Charge transfer with five strictly correlated electrons on 5 sites of a diamond lattice

A finite lattice model has five electrons, at most two per site. With coordinates in units of 1/√3, the sites are A (3,1,0), B (0,0,1), C (4,0,1), D (2,2,1), E (1,1,2). The Coulomb pair energy 60/r is rounded to w = 60, 37, 31, 26 at squared distances r² = 1, 8/3, 11/3, 16/3. A pair on one site has w = 90. For 0 ≤ x ≤ 1 the mean occupations are ρ = A 0.65, B 2 − x, C 1.65, D 0.4, E 0.3 + x. A plan is a mixture of configurations (lists of occupied sites) with these means, and V(x) is the least mean repulsion of any plan.

The pair energies are
   A  B  C  D  E
A 90 31 60 60 37
B    90 26 37 60
C       90 37 31
D          90 60
E             90

Lower bounds. For a potential u on the sites, let c be the least of repulsion minus summed u over the 51 configurations. Averaging over a plan gives V(x) ≥ c + Σ u_i ρ_i(x), a line of slope u_E − u_B. Each u below is optimal at the stated x, and a configuration that attains c is in brackets.
1. At x = 0, u = (34, 31, 31, 0, 17) has c = 466 − 158 = 308 (ABBCC) and Σuρ = 140.35 − 14x, so V ≥ 448.35 − 14x.
2. At x = 1, u = (17, 13, 13, 0, 24) has c = 452 − 80 = 372 (ABBCE) and Σuρ = 65.7 + 11x, so V ≥ 437.7 + 11x.
3. Lines 1 and 2 cross at x ≈ 0.43, where u = (17, 14, 14, 0, 17) has c = 435 − 59 = 376 (ABBCD) and Σuρ = 67.25 + 3x, so V ≥ 443.25 + 3x.
4. Lines 2 and 3 cross at x ≈ 0.69, where u = (17, 13, 13, 0, 17) has c = 435 − 56 = 379 (ABBCD) and Σuρ = 63.6 + 4x, so V ≥ 442.6 + 4x.

Upper bounds. At both ends, and wherever the highest line changes, a plan attains it:
x = 0: 0.35 BBCCD + 0.3 ABBCC + 0.3 ABBCE + 0.05 ABBCD costs 0.35·432 + 0.3·466 + 0.3·452 + 0.05·435 = 448.35.
Lines 1 and 3, x = 5.1/17 = 0.3: 0.35 BBCCD + 0.3 ABBCE + 0.3 ABCCE + 0.05 ABBCD costs 0.35·432 + 0.3·452 + 0.3·452 + 0.05·435 = 444.15.
Lines 3 and 4, x = 0.65: 0.35 BCCDE + 0.3 ABBCE + 0.3 ABCCE + 0.05 ABBCD costs 0.35·435 + 0.3·452 + 0.3·452 + 0.05·435 = 445.2.
Lines 4 and 2, x = 4.9/7 = 0.7: 0.35 BCCDE + 0.3 ABBCE + 0.3 ABCCE + 0.05 ABCDE costs 0.35·435 + 0.3·452 + 0.3·452 + 0.05·439 = 445.4.
x = 1: 0.35 BCCDE + 0.3 ABCCE + 0.3 ABCEE + 0.05 ABCDE costs 0.35·435 + 0.3·452 + 0.3·463 + 0.05·439 = 448.7.
Mixing neighbouring plans attains it in between, so V is exact throughout. Its greatest sag below its end-to-end chord is 4.31, and relative to that the largest gap was 50% with 2 lines and 1.0% with 3.

At a kink two potentials are optimal, so their difference stops a combination of counts n from fluctuating:
x | slope | in every optimal plan
0.3 | −14 → 3 | n(DE) = 1
0.65 | 3 → 4 | n(BC) = 3
0.7 | 4 → 11 | n(E) = 1
For any bias b between −14 and 3, V(x) − bx is least at x = 0.3.